Choosing moments to bound the energy of a C₁₂H₁₀ non-Kekulé diradical with one square and one heptagon in the Hubbard model

The molecule is C₁₂H₁₀, with the SMILES [CH2]C([CH2])=C1C=CC=CC2=C1C=C2. Its 12 carbons, numbered in that order, have one π orbital each, and the 13 bonds are 1–2–3, 4–5–…–12, 2–4, 4–10 and 9–12. The Hamiltonian is H = −t Σ hᵢⱼ + U Σ nᵢ↑nᵢ↓, where hᵢⱼ = Σσ (c†ᵢσ cⱼσ + h.c.) hops along a bond. Here t = 1 and U = 1, so energies are in units of t.

E₀ is the lowest energy of this finite lattice model with 12 π electrons. Which of 12 families of constraints raise a lower bound on it most cheaply?

Bounds are rounded outwards (lower ones down, upper ones up). Unless stated otherwise, gaps and percentages come from the printed numbers.

The Hückel levels are −2.418, −1.827, −1.581, −1.070, −0.441, 0 (twice), 0.563, 0.911, 1.516, 1.969 and 2.378, so 12 free electrons leave an open shell, with two in the two orbitals at 0, at a total of −14.67. With the interaction, the best determinant found, which breaks spin symmetry with |n↑ − n↓| up to 0.58, gives E₀ ≤ −11.86876, and a Lanczos vector of spin 0 over 853,776 determinants gives E₀ ≤ −12.05764. Their difference, 0.18888, serves as the correlation energy.

A ground state makes the matrix ⟨A†B⟩ positive semidefinite for A, B in any list of operators, and has ⟨A†(Σnᵢ − 12)⟩ = 0, so the least ⟨H⟩ under these conditions is a lower bound. The first list has 1, cᵢσ, nᵢ, nᵢ↑nᵢ↓, cᵢ↑cᵢ↓, the spins Sᵢ and their adjoints. Averaging over spin rotations and the symmetry (1↔3) leaves 413 unknown moments, and the bound is −14.65762. No state has the optimal moments found. They make atom 2 empty, single and double with probabilities p₀ = 0.000, p₁ = 1.000 and p₂ = 0.000, for which Cauchy–Schwarz limits √(⟨h₁₂⟩² + ⟨h₂₃⟩² + ⟨h₂₄⟩²) to √(8p₁)(√p₀ + √p₂) = 0.00, yet they have √(1.311² + 1.311² + 0.731²) = 1.99.

At atom 2 the equations of motion are
  [c₂↑, H] = −c₁↑ − c₃↑ − c₄↑ + n₂↓c₂↑,
  [n₂↓c₂↑, H] = n₂↓c₂↑ − (n₂↓c₁↑ − S⁻₂c₁↓ + c†₁↓c₂↑c₂↓) − (n₂↓c₃↑ − S⁻₂c₃↓ + c†₃↓c₂↑c₂↓) − (n₂↓c₄↑ − S⁻₂c₄↓ + c†₄↓c₂↑c₂↓).
They suggest some of these 12 candidates, each taken together with adjoints, spin-rotated images and i ↔ j:
- Hubbard operators: nᵢ↓cᵢ↑ on the 12 atoms
- hops: Σσ c†ᵢσ cⱼσ on the 13 bonds
- triplet pairs: cᵢ↑cⱼ↑ on the 13 bonds
- spin-dressed electrons: Sᶻᵢcⱼ↑ + S⁻ᵢcⱼ↓ on the 13 bonds
- charge-dressed electrons: nᵢcⱼ↑ on the 13 bonds
- pair-dressed holes: c†ⱼ↓cᵢ↑cᵢ↓ on the 13 bonds
- assisted hops: Σσ (nᵢ,−σ − ½)c†ᵢσ cⱼσ on the 13 bonds
- spin-dressed Hubbard operators: Sᶻᵢ(nⱼ↓ − ½)cⱼ↑ + S⁻ᵢ(nⱼ↑ − ½)cⱼ↓ on the 13 bonds
- distant pair dressings: c†ₖ↓cᵢ↑cᵢ↓ on the 16 pairs i, k two bonds apart
- distant hops: c†ᵢσ cₖσ′ on the 16 pairs i, k two bonds apart
- two-site density matrices: ρ ⪰ 0 on the 13 bonds
- three-site density matrices: ρ ⪰ 0 on the 18 connected triples

Each round tries every candidate left. The table gives the share of the remaining gap that it closes, and in brackets the moments that it adds. Of those that close at least 2% and a third of the round's largest share, the best per added moment is kept. A row ends when its family is kept, and too large means over 3500 moments. We stop after four rounds. Figures for sets whose bounds aren't printed use unrounded values.

candidate | round 1 | round 2 | round 3 | round 4
Hubbard operators | 85% (167)
hops | 35% (376) | 0% (352) | 0.3% (352) | 1% (252)
triplet pairs | 0% (67) | 0% (67) | 0% (67) | <0.1% (50)
spin-dressed electrons | 0% (505) | 55% (687)
charge-dressed electrons | 49% (503) | 9% (685) | 9% (1097) | 9% (898)
pair-dressed holes | 42% (477) | 7% (671) | 6% (1083) | 14% (900)
assisted hops | 34% (1054) | 0% (1003) | 1% (1003) | 0.2% (704)
spin-dressed Hubbard operators | 0% (571) | 9% (687) | 12% (1021) | 16% (904)
distant pair dressings | 1% (636) | 15% (871) | 5% (1393) | too large
distant hops | 0.4% (788) | 0% (759) | 7% (691) | <0.1% (674)
two-site density matrices | 27% (36) | 0% (0) | 1% (0) | 0% (0)
three-site density matrices | 57% (1210) | 21% (1130) | 22% (947)

round | added | moments | largest block | seconds for the kept set | E₀ ≥ | gap/correlation energy
1 | Hubbard operators | 580 | 22 | 0.3 | −12.45055 | 208%
2 | spin-dressed electrons | 1267 | 46 | 2.1 | −12.23265 | 93%
3 | three-site density matrices | 2214 | 46 | 10 | −12.19501 | 73%
4 | spin-dressed Hubbard operators | 3118 | 70 | 23 | −12.17287 | 61%

The spin-dressed electrons work together with the Hubbard operators: they raise the bound by under 0.001 in round 1, but by 0.21790 in round 2. Once the Hubbard operators are in, the gain from three-site density matrices falls from 1.472 to 0.082. Leaving one family out of the final set multiplies its gap by 2.6 (Hubbard operators), 2.2 (spin-dressed electrons), 1.34 (three-site density matrices) and 1.19 (spin-dressed Hubbard operators).

Here are some uncertified moments of the optima found, beside the symmetry-averaged trial state's. Spin correlations are left out where the energy needn't fix them yet.

moment | round 1 | round 2 | round 4 | trial state
⟨n₁⟩ | 1.003 | 1.002 | 0.999 | 0.999
⟨n₂⟩ | 1.002 | 1.002 | 1.001 | 1.000
⟨n₄⟩ | 0.992 | 0.992 | 0.992 | 0.991
⟨n₅⟩ | 0.991 | 0.987 | 0.988 | 0.984
⟨n₆⟩ | 0.993 | 0.989 | 0.991 | 0.989
⟨n₁↑n₁↓⟩ | 0.098 | 0.126 | 0.136 | 0.140
⟨n₂↑n₂↓⟩ | 0.211 | 0.215 | 0.219 | 0.220
⟨n₄↑n₄↓⟩ | 0.190 | 0.204 | 0.207 | 0.216
⟨n₅↑n₅↓⟩ | 0.163 | 0.183 | 0.186 | 0.198
⟨n₆↑n₆↓⟩ | 0.185 | 0.196 | 0.198 | 0.209
⟨h₁₂⟩ | 1.285 | 1.267 | 1.274 | 1.279
⟨h₂₄⟩ | 0.743 | 0.779 | 0.761 | 0.739
⟨h₄₅⟩ | 1.108 | 1.104 | 1.106 | 1.101
⟨h₄,₁₀⟩ | 1.201 | 1.207 | 1.205 | 1.233
⟨h₅₆⟩ | 1.285 | 1.288 | 1.286 | 1.289
⟨S₁·S₂⟩ | – | −0.225 | −0.212 | −0.211
⟨S₂·S₄⟩ | – | −0.078 | −0.069 | −0.062
⟨S₄·S₅⟩ | – | −0.161 | −0.157 | −0.144
⟨S₄·S₁₀⟩ | – | −0.190 | −0.184 | −0.182

The mean occupations per one-electron orbital, each rounded on its own, are:

level | round 1 | round 2 | round 4 | trial state
−2.418 | 1.995 | 1.993 | 1.993 | 1.992
−1.827 | 1.991 | 1.988 | 1.990 | 1.988
−1.581 | 1.988 | 1.988 | 1.988 | 1.986
−1.070 | 1.974 | 1.979 | 1.980 | 1.976
−0.441 | 1.869 | 1.911 | 1.889 | 1.957
0.000 | 1.015 | 1.011 | 1.014 | 1.000
0.563 | 0.089 | 0.059 | 0.077 | 0.040
0.911 | 0.037 | 0.025 | 0.023 | 0.025
1.516 | 0.014 | 0.016 | 0.014 | 0.016
1.969 | 0.008 | 0.011 | 0.009 | 0.011
2.378 | 0.006 | 0.009 | 0.008 | 0.009

With the multipliers checked in interval arithmetic, the families kept give −12.17287 ≤ E₀ ≤ −12.05764. For other values of U, here is the bracket with the first list and Hubbard operators, and the share of it that one more family closes.

U | 2 | 4 | 8 | 16
E₀ ≤ | −9.883 | −6.807 | −3.943 | −2.084
E₀ ≥ | −10.717 | −8.232 | −5.412 | −3.069
hops | 0% | 0% | 0% | 0%
triplet pairs | 0% | 0% | 0% | 0%
spin-dressed electrons | 54% | 52% | 54% | 59%
charge-dressed electrons | 10% | 13% | 16% | 15%
pair-dressed holes | 6% | 5% | 4% | 2%
assisted hops | 0% | 0% | 0% | 0%
spin-dressed Hubbard operators | 13% | 22% | 43% | 59%
distant pair dressings | 8% | 3% | 1% | 0.1%
distant hops | 0% | 0% | 0% | 0%
two-site density matrices | 0% | 0% | 0% | 0%
three-site density matrices | 18% | 21% | 29% | 36%